Magnetization steps of spins 1/2 on a polyhedron of 4 triangles and 12 quadrilaterals

All 16 sites have spin s = 1/2. H = Σ J Sᵢ·Sⱼ over 30 bonds:
J = 1 on the path 1–2–…–16, 1–3, 1–12, 2–8, 4–8, 4–12, 4–13, 4–16, 5–7, 6–13, 8–12, 8–13, 9–11, 10–13, 12–15, 14–16
Bound the lowest energy E(S) of each total spin. With M the total Sᶻ, which M are provably the ground state's in H − hM?

Bounds on E(S) are rounded outwards (lower ones down, upper ones up), and the largest ε is rounded up. Gaps, steps and percentages come from the printed numbers.

The polarized state has E(8) = 30×0.25 = 7.5. A magnon Σ uᵢS⁻ᵢ lowers this by ε if εuᵢ = Σⱼ J sⱼ(uᵢ − uⱼ). Here Σⱼ J sⱼ is 1.5 on {1,2,3,5,6,7,9,10,11,14,15,16} and 3 on {4,8,12,13}, which leads to ε(ε − 2)⁶(ε³ − 6ε² + 9ε − 3)³ = 0. The largest ε is the top root of ε³ − 6ε² + 9ε − 3, just under 3.8794 (3-fold). Magnons are bosons whose hard cores and SᶻSᶻ repulsion (J > 0) only raise the energy, so E(8 − k) ≥ 7.5 − 3.8794k, and ε is the saturation field.

For S = 6, split H − (19/6)M into solvable pieces and their symmetry images, whose minima add up to a lower bound. S(A) sums the spins on the sites A, and a ⊗ b → c gives the sizes of two spins and of their sum. M′ is a piece's own M:
  (1/3) S₄·S(3,5) − (1/2)M′ is least at 1/2 ⊗ 1 → 1/2: (1/3)×(−1) − (1/2)×(1/2) = −7/12 [12 images]
  (1/3) S₄·S(3,5,16) − (2/3)M′ is least at 1/2 ⊗ 3/2 → 1: (1/3)×(−5/4) − (2/3)×1 = −13/12; likewise S₈·S(2,7,9), S₁₂·S(1,11,15) and S₁₃·S(6,10,14)
  (1/2) S(1,2,3)² − (3/2)M′ is least at spin 1/2: (1/2)×(3/4) − (3/2)×(1/2) = −3/8; likewise S(5,6,7)², S(9,10,11)² and S(14,15,16)²
  (1/2) S(4,8,12,13)² − M′ is least at spin 0: (1/2)×0 − 1×0 = 0
Bonds in several pieces get their full J: 3×1/3 = 1 on 1–12 (and bonds equivalent by symmetry). The pieces' fields total 3/2 + 2/3 + 2×1/2 = 19/6 on 1, 2, 3, 5, 6, 7, 9, 10, 11, 14, 15, 16; 1 + 2/3 + 3×1/2 = 19/6 on 4, 8, 12, 13. Subtract the squares' s(s+1) terms, 6. The sum is −12×7/12 − 4×13/12 − 4×3/8 − 6 = −113/6, so at M = S, E(S) ≥ −113/6 + (19/6)S.

A moment bound minimizes ⟨H⟩ requiring only ⟨O†O⟩ ≥ 0 for spin polynomials O of a given degree (at degree 3, scalars and vectors on connected sites), and that S² acts as S(S+1) in the moments used. From degree 2 it also uses two facts about a sector's lowest state: ⟨[H, Sᵢ·Sⱼ×Sₖ]⟩ = 0, and ⟨[O, [H, O]]⟩ ≥ 0 for O = Σ c Sᵢ·Sⱼ. At S = 6 the sizes are 9 (<0.1 s), 269 (0.6 s) and 947 (3 s) moments. Certified bounds on E(S), with the pieces retuned for each S:
S | multiplets | magnons ≥ | pieces ≥ | degree 1 ≥ | degree 2 ≥ | degree 3 ≥ | trial ≤
7 | 15 | 3.620 | 3.500 | −5.242 | 3.580 | 3.620 | 3.621
6 | 104 | −0.259 | 0.166 | −7.645 | 0.181 | 0.330 | 0.354
5 | 440 | −4.139 | −3.000 | −9.669 | −2.484 | −2.199 | −2.011
4 | 1260 | −8.018 | −6.000 | −11.334 | −4.628 | −4.406 | −4.251
3 | 2548 | −11.897 | −8.250 | −12.653 | −6.269 | −6.059 | −5.702
2 | 3640 | −15.777 | −9.500 | −13.635 | −7.467 | −7.285 | −6.938
1 | 3432 | −19.656 | −9.500 | −14.287 | −7.999 | −7.816 | −7.635
0 | 1430 | −23.536 | −9.500 | −14.613 | −8.077 | −7.902 | −7.771

Relative to the spectrum's width, about 7.5 + 7.771 = 15.271, the worst gaps to the trial energies are 103% for magnons (at S = 0), 17% for pieces (at S = 2), 58% for degree 1 (at S = 7), 3.7% for degree 2 (at S = 3) and 2.3% for degree 3 (at S = 3).

M = S is lowest wherever its trial energy − hS is below the lower bound − hS′ of every other spin S′. That proves these steps below saturation:
  M = 1 between h = −7.635 + 7.902 = 0.267 and −7.285 + 7.635 = 0.35
  M = 2 between h = −6.938 + 7.816 = 0.878 and −6.059 + 6.938 = 0.879
  M = 4 between h = −4.251 + 6.059 = 1.808 and −2.199 + 4.251 = 2.052
  M = 6 between h = 0.354 + 2.199 = 2.553 and 3.62 − 0.354 = 3.266
  M = 7 between h = 3.621 − 0.33 = 3.291 and 7.5 − 3.621 = 3.879
The widest of these, at 3/4 of the full M, spans 18% of the saturation field. The table leaves M = 0, 3 and 5 undecided.